An electron in a disc with a magnetic field: Temple and Lehmann bounds

In effective atomic units, H = ½(−i∇ + A)² acts in the 2D continuum region r < 2, with ψ = 0 at r = 2. The vector potential A_φ = 0.25r describes a uniform field B = 0.5. States go as e^(imφ). Enclose E, the lowest level with m = −3. Levels are counted within that sector.

Bounds, including intermediate ones, are rounded outwards (lower ones down, upper ones up). Gaps and percentages come from the printed numbers.

If E < ρ ≤ E₂, the second level, then (H − E)(H − ρ) ≥ 0. That gives Temple's E ≥ ⟨H⟩ − variance/(ρ − ⟨H⟩) whenever ⟨H⟩ < ρ. Here ½(m/r + A_φ)² = 4.5/r² − 0.75 + 0.03125r². Since −0.75 + 0.03125r² ≥ −0.75, and the second level without it is at least 11.9, E₂ ≥ 11.15. Rounding down, take ρ = 11.1.

Put r = 2x and write the radial function as r³ f(x). On 0 < x < 1,
  Hf = [−x f″ − 7f′ − (6x − x³)f]/(8x).
The measure is x⁷ dx, and f needs f(1) = 0. The first three basis functions are
  f₁ = 1 − x²,  Hf₁ = 5/4 + (7/8)x² − (1/8)x⁴
  f₂ = x² − x⁴,  Hf₂ = −2 + (17/4)x² + (7/8)x⁴ − (1/8)x⁶
  f₃ = x⁴ − x⁶,  Hf₃ = −5x² + (33/4)x⁴ + (7/8)x⁶ − (1/8)x⁸
i, j | ⟨fᵢ, fⱼ⟩ | ⟨fᵢ, Hfⱼ⟩ | ⟨Hfᵢ, Hfⱼ⟩
1, 1 | 1/120 | 149/3360 | 1343/3072
1, 2 | 1/210 | 27/896 | 73931/161280
2, 2 | 1/336 | 61/2520 | 35519/64512
1, 3 | 1/336 | 11/504 | 151747/322560
2, 3 | 1/504 | 787/40320 | 178861/295680
3, 3 | 1/720 | 3757/221760 | 1232807/1774080

Alone, f₁ has ⟨H⟩ = 149/28 ≈ 5.32 and variance 24.14. Subtracting 24.14/5.78 ≈ 4.18 gives E ≥ 1.14.
The 2×2 secular equation 1152ε² − 25312ε + 89621 = 0 has roots 4.4365 and 17.536 (rounded up), so E ≤ 4.4365. Lehmann's vector, which maximizes the Temple bound, is near
  f = 7f₁ − 5f₂ = 7 − 12x² + 5x⁴,
  Hf = 75/4 − (121/8)x² − (21/4)x⁴ + (5/8)x⁶,
with ⟨H⟩ = 13481/3012 ≈ 4.4758 and variance 0.7027. Subtracting 0.7027/6.624 ≈ 0.1061 gives E ≥ 4.369.
The 3×3 secular equation ε³ − 57.9545ε² + 728.916ε − 2169.60 ≈ 0 has roots 4.3971, 11.823 and 41.735 (rounded up), so E ≤ 4.3971. Lehmann's vector is near
  f = 14f₁ − 16f₂ + 5f₃ = 14 − 30x² + 21x⁴ − 5x⁶,
  Hf = 99/2 − (323/4)x² + (51/2)x⁴ + (51/8)x⁶ − (5/8)x⁸,
with ⟨H⟩ = 128959/29260 ≈ 4.4073 and variance 0.07683. Subtracting 0.07683/6.693 ≈ 0.0115 gives E ≥ 4.3958.

More polynomials close the gap, which is given relative to Δ = E₂ − E ≈ 6.81:
functions | Ritz upper | Temple with Ritz's vector | Lehmann lower | gap/Δ | seconds
1 | 5.4 | 1.1 | 1.1 | 0.63 | 0.001
2 | 4.437 | 4.091 | 4.374 | 0.0093 | 0.002
3 | 4.3971 | 4.3831 | 4.3960 | 1.6e-4 | 0.003
4 | 4.396293 | 4.396091 | 4.396274 | 2.8e-6 | 0.004
6 | 4.39628639741 | 4.39628639268 | 4.39628639650 | 1.3e-10 | 0.007

The lower bound that each floor gives, with three functions (the last is min Hψ/ψ for a polynomial with one node):
floor | ρ | Lehmann
potential's minimum | 11.15 | 4.39606
local energy | 11.2 | 4.39612
At ρ = 11.1, raising the lower bound from 4.3960 to 4.39628639650 closes 26% of the 3-function gap.

Local-energy bounds on the lowest level at five values of m:
m | lower | upper
1 | 2.1267 | 2.1268
0 | 0.7499 | 0.7501
−1 | 1.6267 | 1.6268
−2 | 2.8478 | 2.8479
−3 | 4.3962 | 4.3963
So E lies above the lowest levels of m = 1, 0, −1 and −2.